A spin-1 Coulomb problem with Rashba coupling

In effective atomic units, H = ½p² + ½(S_xp_y − S_yp_x) − 1/r, with spin-1 matrices S. Enclose E, the lowest level with J_z = L_z + S_z = 1, in the 2D continuum.

Bounds are rounded outwards (lower ones down, upper ones up), and each ε up to which W ≥ 0 is proved is rounded down. Gaps and percentages come from the printed numbers.

Without the attraction, H₀ has the lowest band ½p² − √((½p_y)² + (½p_x)²). Its minimum is at |p| = 0.5, where the energy is E₀ = −0.5²/2 = −0.125.

Absorbing the coupling into a matrix gauge field costs at most (0.25 + 0.25)/2, so the diamagnetic inequality gives E ≥ −2 − 0.25 = −2.25. Giving 0.395p² to the attraction puts its lowest level in this sector, n = 1/2, at −2/0.79. Then the band of H₀ − 0.395p² starts at −0.5²/0.42 = −25/42. Together, E ≥ −3.127. From above, the trial function e^(−λr) with n, m, spin = 1/2, 0, +1 has ⟨H⟩ = 0.5λ² − 2λ, and λ = 2 gives E ≤ −2.

To prove E ≥ ε, show that H − ε has no negative eigenvalue. For a share t of the kinetic energy, write H − ε = [t(p² + λ²)/2 − 1/r] + W. The bracket is diagonal in the Sturmians, which are Coulomb functions with the common exponent λ and ⟨1/r⟩ = 1. Its entries are tλn − 1, with n = radial nodes + |m| + ½, so only the first few are negative. If W ≥ 0, then W ≥ WP(PWP)⁻¹PW for any projector P (Aronszajn), and with P on a few Sturmians that leaves a finite matrix. For one function φ, with w = ⟨s, Wφ⟩ on each Sturmian s, the determinant changes sign, so that one negative eigenvalue is lifted, if ⟨φ, Wφ⟩ + Σw²/(tλn − 1) < 0. Sturmians left out of a table have w = 0.

Take t = 0.78, λ = 2 and ε = −2.164. Then the band of H₀ − 0.39p² starts at −0.5²/0.44 = −25/44. That is at least ε + tλ²/2 = −0.604, so W ≥ 0. For the single Sturmian φ with n, m, spin = 1/2, 0, +1,
  Wφ = [0.22/r + 0.164 + ½(S_xp_y − S_yp_x)]φ.
The table has each operator's element between s and φ at λ = 1. By scaling, w is their sum with the weights 0.164/2 = 0.082 and 0.5, plus 0.22 for s = φ.
s (n, m, spin) | overlap | S_xp_y − S_yp_x | w | tλn − 1 | w²/(tλn − 1)
1/2, 0, +1 | 1/2 | 0 | 0.26100 | −0.22 | −0.30964
3/2, 0, +1 | −1/2 | 0 | −0.041000 | 1.34 | 0.00125
3/2, 1, 0 | 0 | 1/2 | 0.25000 | 1.34 | 0.046642
The last column and ⟨φ, Wφ⟩ = 0.26100 add up to −7.5e-4 < 0. That lifts the bracket's only negative entry, so E ≥ −2.164.

A mixture φ = Σ c·s does better, at t = 0.77, λ = 2 and ε = −2.14. Then the band of H₀ − 0.385p² starts at −0.5²/0.46 = −25/46. That covers ε + tλ²/2 = −0.6. With ⟨X⟩ for ⟨s, Xφ⟩ at λ = 2,
  w = ⟨s, Wφ⟩ = 0.46·n·c + 0.14⟨1⟩ + 0.5⟨S_xp_y − S_yp_x⟩.
s (n, m, spin) | c | ⟨1⟩ | ⟨S_xp_y − S_yp_x⟩ | w | tλn − 1 | w²/(tλn − 1)
1/2, 0, +1 | 8 | 2.000 | −0.5000 | 1.870 | −0.23 | −15.20
3/2, 0, +1 | 0 | −2.000 | 0 | −0.2800 | 1.31 | 0.060
3/2, 1, 0 | −1 | −0.7500 | 4.000 | 1.205 | 1.31 | 1.108
5/2, 0, +1 | 0 | 0 | 0.5000 | 0.2500 | 2.85 | 0.022
5/2, 1, 0 | 0 | 0.4330 | 0 | 0.06062 | 2.85 | 0.0013
5/2, 2, −1 | 0 | 0 | −1.2247 | −0.6124 | 2.85 | 0.13
Here Σ cw = 13.76 and the last column sums to −13.88. Their total is negative, so E ≥ −2.14.

Now P takes all Sturmians with n ≤ N. The upper bound is Rayleigh–Ritz's in the same shells, with its own λ, and both are checked in interval arithmetic.
N | functions | λ | t | lower | upper | gap/binding | seconds, given λ
1/2 | 1 | 2.1 | 0.75 | −2.159 | −2.00 | 0.079 | 0.007
3/2 | 3 | 2.1 | 0.743 | −2.12835 | −2.1213 | 0.0035 | 0.009
5/2 | 6 | 2.1 | 0.743 | −2.1277309 | −2.127661 | 3.5e-5 | 0.009
9/2 | 12 | 2.1 | 0.74 | −2.127721014 | −2.127720988 | 1.3e-8 | 0.008
The binding energy obeys 2.002720988 ≤ E₀ − E ≤ 2.002721014, and relative gaps use its lower end. The earlier lower bounds fall short of the best upper one by 6.1% (diamagnetic inequality), 50% (shared kinetic energy), 1.8% (one-function projection) and 0.61% (mixture).

Perturbation theory from −2 adds −0.125 (|m| = 1) at second order. Its total, −2.12500, is above the best upper bound by 0.14% of the binding energy.

At N = 5/2 and λ = 2.1, a small t leaves more Sturmians with tλn < 1, and a large t makes W ≥ 0 fail sooner:
t | 1/(tλ) | W ≥ 0 is proved up to ε = | lower
0.07 | 6.80 | −0.289 | none found
0.2 | 2.38 | −0.598 | −2.12841
0.4 | 1.19 | −1.091 | −2.12784
0.743 | 0.641 | −2.125 | −2.1277309
0.87 | 0.547 | −2.880 | −2.881

The best Ritz function's moments (uncertified), with the first trial's in brackets, are ⟨1/r⟩ ≈ 4.00 (4.00), ⟨r⟩ ≈ 0.501 (0.500), ⟨S_xp_y − S_yp_x⟩ ≈ −0.521 (0) and ⟨S_z⟩ ≈ 0.951 (1.00). The weights of abs(m) = 0, 1 and 2 are 0.9531, 0.0452 and 0.0017.

Varying a factor on the coupling:
factor | E₀ | binding at least | at most
0.3 | −0.01125 | 2.0000 | 2.0001
0.7 | −0.06125 | 2.0006 | 2.0007
1 | −0.125 | 2.0027 | 2.0028
1.4 | −0.245 | 2.0097 | 2.0098

The sector's lowest level of H + g(S_xp_y − S_yp_x) is concave in g, and its slope is the mean ⟨S_xp_y − S_yp_x⟩. So the chords between lower bounds at ±g and E ≤ −2.127720988 enclose that mean.
g | lower at g | lower at −g | mean ≥ | ≤
0.1 | −2.185459597 | −2.081144789 | −0.58 | −0.46
0.01 | −2.132986443 | −2.122567202 | −0.527 | −0.515
0.002 | −2.128765158 | −2.126681334 | −0.5221 | −0.5198